Low levels of a Cornell potential with a softened coupling for bottom–charm mesons, bounded by tangent power laws

In the continuum in three dimensions, H = −0.4∇² + V(r), in GeV and GeV⁻¹, for a reduced mass of 1.25, with V(r) = −0.6(1 − e^(−4r))/r + 0.16r. A level (n,ℓ) has n radial nodes and angular momentum ℓ. Bound (0,0), (0,1), (0,2), (2,0), (1,2), (0,4), (2,1), (1,3) and (3,0), with errors relative to each level's kinetic energy.

Bounds are rounded outwards (lower ones down, upper ones up). Errors and gaps come from the printed numbers.

Here V′ = 0.6/r² + 0.16 + (−0.6/r² − 2.4/r)e^(−4r) is positive, and V″ = 1.2(1 + 4r + 8r²)e^(−4r)/r³ − 1.2/r³. If V is a convex function of h(r), each tangent c + a h lies below V and bounds every level from below, by min–max. Concavity gives upper bounds. Any contact radius t is valid. The tables round the best t, and give the tangent's a and c, the level in the potential a h, and the bound that results. Errors are measured from the middle of the node count's intervals, in the last table.

For h = −1/r, rV″ + 2V′ = 0.32 + 9.6e^(−4r) is positive, so V is convex in h. Then a = 0.6 + 0.16t² + (−0.6 − 2.4t)e^(−4t) and c = 0.32t − 2.4e^(−4t). The Coulomb levels give E ≥ c − 0.625a²/N², with N = n + ℓ + 1. This is best where t³V′ = 0.04t(15 + 4t²) − 0.6t(1 + 4t)e^(−4t) equals 0.8N².
level | N | t | a | c | level of a h | lower | error
(0,0) | 1 | 1.08 | 0.7442 | 0.3137 | −0.3461 | −0.033 | 34%
(0,1) | 2 | 2.3 | 1.4458 | 0.7358 | −0.3266 | 0.409 | 22%
(0,2) | 3 | 3.2 | 2.2384 | 1.0240 | −0.3479 | 0.676 | 18%
(2,0) | 3 | 3.2 | 2.2384 | 1.0240 | −0.3479 | 0.676 | 69%
(1,2) | 4 | 4 | 3.160 | 1.2800 | −0.3901 | 0.889 | 39%
(0,4) | 5 | 4.8 | 4.2864 | 1.5360 | −0.4593 | 1.076 | 13%
(2,1) | 4 | 4 | 3.160 | 1.2800 | −0.3901 | 0.889 | 59%
(1,3) | 5 | 4.8 | 4.2864 | 1.5360 | −0.4593 | 1.076 | 34%
(3,0) | 4 | 4 | 3.160 | 1.2800 | −0.3901 | 0.889 | 76%

For h = r², rV″ − V′ = −1.8/r² − 0.16 + (1.8/r² + 7.2/r + 9.6)e^(−4r) is negative, so V is concave in h. Then a = 0.02(15 + 4t²)/t³ − 0.3(1 + 4t)e^(−4t)/t³ and c = −0.9/t + 0.08t + (0.9/t + 1.2)e^(−4t). The oscillator gives E ≤ c + M√(0.4a), with M = 4n + 2ℓ + 3. This is best where t³V′ = 0.04t(15 + 4t²) − 0.6t(1 + 4t)e^(−4t) equals 0.2M².
level | M | t | a | c | level of a h | upper | error
(0,0) | 3 | 1.7 | 0.1076 | −0.3915 | 0.6224 | 0.231 | 44%
(0,1) | 5 | 2.8 | 0.04224 | −0.0974 | 0.6499 | 0.553 | 21%
(0,2) | 7 | 3.6 | 0.02865 | 0.0380 | 0.7494 | 0.788 | 12%
(2,0) | 11 | 5.1 | 0.017948 | 0.2315 | 0.9320 | 1.164 | 36%
(1,2) | 11 | 5.1 | 0.017948 | 0.2315 | 0.9320 | 1.164 | 20%
(0,4) | 11 | 5.1 | 0.017948 | 0.2315 | 0.9320 | 1.164 | 6.5%
(2,1) | 13 | 5.7 | 0.015655 | 0.2981 | 1.0287 | 1.327 | 28%
(1,3) | 13 | 5.7 | 0.015655 | 0.2981 | 1.0287 | 1.327 | 16%
(3,0) | 15 | 6.4 | 0.01364441 | 0.3714 | 1.1082 | 1.480 | 33%

For h = −1/√r, rV″ + 3V′/2 = −0.3/r² + 0.24 + (0.3/r² + 1.2/r + 9.6)e^(−4r) is positive, so V is convex in h. Then a = 0.08(15 + 4t²)/√t − 1.2(1 + 4t)e^(−4t)/√t and c = 0.6/t + 0.48t + (−0.6/t − 4.8)e^(−4t). By scaling, E ≥ c + 0.4ε(2.5a)^(4/3), where ε is a node-count bound for −∇² − 1/√r.
level | ε | t | a | c | level of a h | lower | error
(0,0) | −0.43805 | 1.23 | 1.4718 | 1.0396 | −0.9953 | 0.044 | 11%
(0,1) | −0.28662 | 2.4 | 1.96382 | 1.4017 | −0.9567 | 0.445 | 11%
(0,2) | −0.22151 | 3.3 | 2.5789 | 1.7658 | −1.0632 | 0.702 | 11%
(2,0) | −0.19756 | 3.8 | 2.9860 | 1.98189 | −1.15292 | 0.828 | 36%
(1,2) | −0.17682 | 4.3 | 3.43203 | 2.2035 | −1.2424 | 0.961 | 24%
(0,4) | −0.15918 | 4.8 | 3.9129 | 2.4290 | −1.3321 | 1.096 | 8.2%
(2,1) | −0.16942 | 4.5 | 3.6204 | 2.2933 | −1.2783 | 1.015 | 34%
(1,3) | −0.15424 | 5 | 4.1144 | 2.5200 | −1.3801 | 1.139 | 22%
(3,0) | −0.16171 | 4.7 | 3.8141 | 2.3837 | −1.3079 | 1.075 | 42%

For h = r, V″ = 1.2(1 + 4r + 8r²)e^(−4r)/r³ − 1.2/r³ is negative, so V is concave in h. Then a = 0.6/t² + 0.16 + (−0.6/t² − 2.4/t)e^(−4t) and c = (1.2/t + 2.4)e^(−4t) − 1.2/t. By scaling, E ≤ c + 0.4ε(2.5a)^(2/3), where ε is a node-count bound for −∇² + r.
level | ε | t | a | c | level of a h | upper | error
(0,0) | 2.3382 | 1.55 | 0.4061 | −0.7678 | 0.9448 | 0.177 | 28%
(0,1) | 3.3613 | 2.6 | 0.248727 | −0.46145 | 0.97951 | 0.519 | 11%
(0,2) | 4.2482 | 3.5 | 0.20898 | −0.3429 | 1.1023 | 0.760 | 4.8%
(2,0) | 5.5206 | 4.7 | 0.18716 | −0.2553 | 1.3309 | 1.076 | 17%
(1,2) | 5.6298 | 4.8 | 0.18604 | −0.2500 | 1.3518 | 1.102 | 6.7%
(0,4) | 5.7945 | 5 | 0.184000 | −0.24000 | 1.38117 | 1.1412 | 1.6%
(2,1) | 6.2077 | 5.4 | 0.180576 | −0.22222 | 1.46125 | 1.240 | 10%
(1,3) | 6.3322 | 5.5 | 0.179835 | −0.2182 | 1.4865 | 1.269 | 4.3%
(3,0) | 6.7868 | 5.9 | 0.17724 | −0.2034 | 1.5778 | 1.375 | 13%

A validated node count gives the true levels. They are shown with the gap between the best bounds above, the uncertified kinetic energy and mean radius, and the local power 1 + rV″/V′ there:
level | E between | envelope gap | ⟨T⟩ | ⟨r⟩ | power
(0,0) | 0.0826 and 0.0827 | 39% | 0.338 | 1.52 | −0.18
(0,1) | 0.4828 and 0.4829 | 22% | 0.339 | 2.58 | 0.28
(0,2) | 0.7419 and 0.7420 | 16% | 0.374 | 3.49 | 0.53
(2,0) | 0.9962 and 0.9963 | 54% | 0.462 | 4.63 | 0.70
(1,2) | 1.0709 and 1.0710 | 31% | 0.462 | 4.79 | 0.72
(0,4) | 1.13398 and 1.13399 | 9.8% | 0.463 | 4.99 | 0.74
(2,1) | 1.1874 and 1.1875 | 45% | 0.505 | 5.30 | 0.76
(1,3) | 1.2472 and 1.2473 | 26% | 0.503 | 5.47 | 0.78
(3,0) | 1.3024 and 1.3025 | 55% | 0.543 | 5.83 | 0.80

Of the eight steps between these levels in order of energy, the envelopes prove (0,0) < (0,1), (0,1) < (0,2) and (0,2) < (2,0). Convexity in −1/r itself (Baumgartner–Grosse–Martin) puts (2,1) above (1,2), (1,3) above (0,4) and (3,0) above (2,1), in fact by 0.12, 0.11 and 0.12. Concavity in r² puts (2,0) below (1,2), (1,2) below (0,4) and (2,1) below (1,3), in fact by 0.075, 0.063 and 0.060.